Order of two Bloch levels at Γ in a rectangular lattice with plane group pg

A particle in the infinite continuum has H = −∇² + V, with

V = 0.6 C₁ + 0.6 C₂ + 0.3 C₃
C₁ = cos x
C₂ = sin x cos y
C₃ = sin 2y

The coordinates are the phases bᵢ·r of the cell's reciprocal basis, so ∇² = ∂x² + 2∂y², with energies in units of ħ²b₁²/2m. Reciprocal vectors G = (h, j) have integer entries, and |G|² = h² + 2j².

At Bloch vector k = (0, 0), sector A is even under (x, y) → (−x, y + π). Sector B is odd under (−x, y + π). Bound their lowest levels, E_A and E_B, and Δ = E_B − E_A.

Bounds are rounded outwards (lower ones down, upper ones up). Percentages, and bounds on Δ for this V, come from the printed numbers.

Term by term V ≥ −(0.6×1 + 0.6×1 + 0.3×1) = −1.5, and subdividing the cell proves V ≥ v = −1.06.

Sector A has symmetrized waves of kinetic energy 0, 1, 3, …, of which seven are needed.

function | kinetic energy t | mean square
f₁ = 1 | 0 | 1
f₂ = cos x | 1 | 1/2
f₃ = sin x cos y | 3 | 1/4
f₄ = cos 2x | 4 | 1/2
f₅ = sin 2x cos y | 6 | 1/4
f₆ = sin 2y | 8 | 1/2
f₇ = cos x sin 2y | 9 | 1/4

C₁f₁ = f₂
C₂f₁ = f₃
C₃f₁ = f₆
Vf₁ = 0.6 f₂ + 0.6 f₃ + 0.3 f₆
C₁f₂ = (1/2) f₁ + (1/2) f₄
C₂f₂ = (1/2) f₅
C₃f₂ = f₇
Vf₂ = 0.3 f₁ + 0.3 f₄ + 0.3 f₅ + 0.3 f₇

So f₁ has energy θ = 0, and squared couplings (after normalization) w₂ = 0.6²/2 = 0.18, w₃ = 0.6²/4 = 0.09 and w₆ = 0.3²/2 = 0.045. Orthogonal to f₁ and f₂, H ≥ t + v ≥ 3 − 1.06 = 1.94. So E = −0.204 is a lower bound if the Schur complement of H − E on f₁ and f₂ is nonnegative. Each other function lowers that by at most the product of its couplings over t + v − E, which leaves [[a, b], [b, c]], with
a = 0.204 − 0.09/2.144 − 0.045/7.144 ≥ 0.1557
c = 0.602 − 0.045/3.144 − 0.0225/5.144 − 0.0225/8.144 ≥ 0.5805
b = 0.3
As a > 0 and ac ≥ b², E_A ≥ −0.204. From above, f₁ + u f₂ has energy (0.6 u + 0.5 u²)/(1 + 0.5 u²), and u = −0.52 gives E_A ≤ −0.155.

Sector B starts at t = 1, 2, 2, …, of which nine are needed.

function | t | mean square
g₁ = sin x | 1 | 1/2
g₂ = cos y | 2 | 1/2
g₃ = sin y | 2 | 1/2
g₄ = cos x cos y | 3 | 1/4
g₅ = sin 2x | 4 | 1/2
g₆ = cos 2x cos y | 6 | 1/4
g₇ = sin x sin 2y | 9 | 1/4
g₈ = sin x cos 2y | 9 | 1/4
g₉ = sin 3y | 18 | 1/2

C₁g₁ = (1/2) g₅
C₂g₁ = (1/2) g₂ − (1/2) g₆
C₃g₁ = g₇
Vg₁ = 0.3 g₂ + 0.3 g₅ − 0.3 g₆ + 0.3 g₇
C₁g₂ = g₄
C₂g₂ = (1/2) g₁ + (1/2) g₈
C₃g₂ = (1/2) g₃ + (1/2) g₉
Vg₂ = 0.3 g₁ + 0.15 g₃ + 0.6 g₄ + 0.3 g₈ + 0.15 g₉

Here θ = 1, and w₂ = 0.3² = 0.09, w₅ = 0.3² = 0.09, w₆ = 0.3²/2 = 0.045 and w₇ = 0.3²/2 = 0.045. Keeping g₁ and g₂, with E = 0.827 below 2 − 1.06:
a = 0.173 − 0.09/2.113 − 0.045/4.113 − 0.045/7.113 ≥ 0.1131
c = 1.173 − 0.0225/0.113 − 0.18/1.113 − 0.045/7.113 − 0.0225/16.113 ≥ 0.8044
b = 0.3
As a > 0 and ac ≥ b², E_B ≥ 0.827. From above, g₁ + u g₂ has energy (1 + 0.6 u + 2 u²)/(1 + u²), and u = −0.28 gives E_B ≤ 0.917.

So far 0.982 ≤ Δ ≤ 1.121, which already puts A lower. Now let P project on a sector's n functions of least kinetic energy, listed above or not. Ritz's upper bound ignores the rest. Schur's lower bound keeps the couplings to them, but lowers V to −1.06 among them. Aronszajn's lowers W = V + 1.06 ≥ 0 to WP(PWP)⁻¹PW, and also bounds the second level, which Temple's inequality needs.

sector | n | Ritz (upper) | Schur | Aronszajn | Temple | (upper − best lower)/splitting | time
A | 1 | 0.00 | −0.48 | −0.39 | −0.74 | 37% | 3 ms
A | 4 | −0.180 | −0.192 | −0.191 | −0.230 | 1.0% | 3 ms
A | 9 | −0.18892 | −0.18983 | −0.18979 | −0.19474 | 0.082% | 3 ms
A | 21 | −0.189706 | −0.189727 | −0.189727 | −0.189993 | 0.0020% | 4 ms
B | 1 | 1.00 | 0.64 | 0.69 | no bound | 29% | 3 ms
B | 3 | 0.916 | 0.845 | 0.852 | 0.631 | 6.1% | 3 ms
B | 8 | 0.8730 | 0.8657 | 0.8658 | 0.8114 | 0.68% | 3 ms
B | 18 | 0.86672 | 0.86655 | 0.86656 | 0.86378 | 0.015% | 4 ms
B | 42 | 0.86656814 | 0.86656813 | 0.86656813 | 0.86656786 | 9.5×10⁻⁷% | 6 ms

Hence 1.05627413 ≤ Δ ≤ 1.05629514, and A is lower. Among all the levels at this k (uncertified), E_A is band 1 and E_B is band 2.

First-order perturbation theory gives Δ = 1. Second order gives 0 − 0.18/1 − 0.09/3 − 0.045/8 ≈ −0.21563 for A, which is provably too low, by about 2.5% of |Δ|. For B it gives 1 − 0.09/1 − 0.09/3 − 0.045/5 − 0.045/8 ≈ 0.86538, which is provably too low, by about 0.11% of |Δ|.

With λV in place of V, the two unrounded second-order sums predict Δ ≈ 1 + 0.081 λ².

λ | predicted | certified Δ
−1 | 1.08 | [1.05, 1.06]
0.25 | 1.01 | [1.00, 1.01]
0.5 | 1.02 | [1.01, 1.02]
1 | 1.08 | [1.05, 1.06]
2 | 1.32 | [1.09, 1.10]
4 | 2.30 | [0.986, 0.987]